A lower bound from overlapping impurity models for a C₁₄H₁₂ non-Kekulé diradical with two hexagons in the Hubbard model

The molecule is C₁₄H₁₂, with the SMILES [CH2]c1cc2cccc([CH2])c2cc1C=C. Its 14 carbons, numbered in that order, have one π orbital each, and the 15 bonds are 1–2–…–9, 10–11–12–13–14, 2–12, 4–10 and 8–10. The Hamiltonian is H = −t Σ hᵢⱼ + U Σ nᵢ↑nᵢ↓, where hᵢⱼ = Σσ (c†ᵢσ cⱼσ + h.c.) hops along a bond. Here t = 1 and U = 4, so energies are in units of t.

We bound E₀, the lowest energy of this finite lattice model with 14 π electrons, by writing H as small impurity models plus free electrons.

Bounds are rounded outwards (lower ones down, upper ones up). Gaps and their percentages come from the printed numbers.

The Hückel levels are ±2.413, ±1.939, ±1.498, ±1.222, ±1.107, ±0.675 and 0 (twice), so 14 free electrons leave an open shell, with two in the two orbitals at 0. The best determinant found, with Sᶻ = 1, gives −6.908 and a matrix-product state of bond dimension 320 gives E₀ ≤ −8.290. The difference, 1.382, serves as the correlation energy.

Let P be the spin-summed density matrix of free electrons at a temperature τ. For τ = 1, the best of seven tried for single atoms, the chemical potential is 0.00 and the occupations, each rounded from its full value, are 1.84, 1.75, 1.63, 1.54, 1.50, 1.33, 1.00 (×2), 0.67, 0.50, 0.46, 0.37, 0.25 and 0.16. In P, atom i is tied to just one other orbital, its bath fᵢ ∝ Σ Pᵢⱼcⱼ over j ≠ i. Since 4n↑n↓ = 2(n − 1)² + 2(n − 1), we take from H, for each atom, the two-orbital piece 2(nᵢ − 1)² − vΣσ(c†ᵢσfᵢσ + h.c.), with fᵢ normalized. What remains has no interaction, and the lowest energies of all the parts add up to a lower bound, although the fᵢ overlap. A piece's lowest energy is 1 − √(1 + 4v²). Below, fᵢ is row i of 100P, rounded and without its smallest entries; v is tuned; and the slack is the piece's mean in the trial state less its bound.

atom | fᵢ ∝ | v | energy ≥ | slack
1 | 41c₂ − 3c₁₃ − 2c₄ − 2c₁₁ | 0.4 | −0.2807 | 0.116
2 | 41c₁ + 39c₃ + 36c₁₂ − 4c₁₀ − 3c₁₄ − 2c₅ | 0.86 | −0.9896 | 0.151
3 | 39c₂ + 39c₄ − 5c₁₁ − 2c₆ − 2c₈ − 2c₁₃ | 0.54 | −0.4719 | 0.150
4 | 39c₃ + 39c₅ + 37c₁₀ − 5c₇ − 4c₁₂ − 2c₁ − 2c₉ | 0.78 | −0.8530 | 0.145
5 | 41c₆ + 39c₄ − 5c₈ − 2c₂ − 2c₁₁ | 0.56 | −0.5015 | 0.136
6 | 41c₅ + 41c₇ − 5c₁₀ − 3c₉ − 2c₃ | 0.65 | −0.6402 | 0.100
7 | 41c₆ + 38c₈ − 5c₄ − 2c₁₁ | 0.53 | −0.4573 | 0.133
8 | 41c₉ + 38c₇ + 36c₁₀ − 5c₅ − 2c₃ − 2c₁₂ | 0.85 | −0.9724 | 0.153
9 | 41c₈ − 3c₆ − 3c₁₁ − 2c₄ | 0.38 | −0.2561 | 0.104
10 | 39c₁₁ + 37c₄ + 36c₈ − 5c₆ − 4c₂ − 2c₁₃ | 0.68 | −0.6881 | 0.164
11 | 39c₁₀ + 39c₁₂ − 5c₃ − 3c₉ − 3c₁₄ − 2c₁ − 2c₅ − 2c₇ | 0.6 | −0.5621 | 0.122
12 | 39c₁₁ + 38c₁₃ + 36c₂ − 4c₄ − 2c₈ | 0.67 | −0.6721 | 0.172
13 | 43c₁₄ + 38c₁₂ − 3c₁ − 2c₃ − 2c₁₀ | 0.67 | −0.6721 | 0.103
14 | 43c₁₃ − 3c₂ − 3c₁₁ | 0.4 | −0.2807 | 0.044

The 14 pieces add up to at least −8.2978. H's one-body matrix less theirs has eigenvalues e = ±0.5803, ±0.2994, ±0.1120, ±0.0736, ±0.0113, ±0.0021 and 0 (twice), and the remainder is Σ e(n − 1) over those orbitals. With 14 electrons Σ e(n − 1) is at least −2.158, so E₀ ≥ −2.158 − 8.2978 = −10.4558. The 14 pieces' slacks add up to 1.793, which is 83% of the 2.1658 between this and the upper bound.

With P unrounded, τ sets how far the baths reach. A piece can also be a bond with its baths (orthogonalized to it and each other), any one-body terms and tuned shares of U. Each bound is found and verified in about 0.5 s for atoms and 3.3 s for bonds, and gaps are shares of the correlation energy.

τ | neighbours' share of Σ Pᵢⱼ², i ≠ j | E₀ ≥ from 14 atoms | gap | E₀ ≥ from 15 bonds | gap
0.1 | 90% | −11.371 | 223% | −9.939 | 119%
0.2 | 91% | −11.259 | 215% | −9.874 | 115%
0.3 | 93% | −11.037 | 199% | −9.725 | 104%
0.5 | 96% | −10.668 | 172% | −9.404 | 81%
0.7 | 98% | −10.497 | 160% | −9.193 | 65%
1 | 99% | −10.435 | 155% | −9.052 | 55%
2 | 99.9% | −10.505 | 160% | −9.194 | 65%

Without baths, the bounds and gaps are −17.709 (682%) for atoms, −14.523 (451%) for bonds, −11.390 (224%) for triples and −9.613 (96%) for connected sets of four. At best, −9.052 ≤ E₀ ≤ −8.290. At other U, the best of those temperatures give:

U | best determinant | E₀ ≤ | τ | E₀ ≥ from atoms | gap | τ | E₀ ≥ from bonds | gap
0.5 | −16.048 | −16.101 | 0.1 | −16.488 | 730% | 0.2 | −16.251 | 283%
1 | −14.408 | −14.622 | 0.2 | −15.366 | 348% | 0.5 | −14.925 | 142%
2 | −11.262 | −12.037 | 0.5 | −13.419 | 178% | 0.7 | −12.561 | 68%
8 | −3.670 | −4.715 | 2 | −6.755 | 195% | 2 | −5.358 | 62%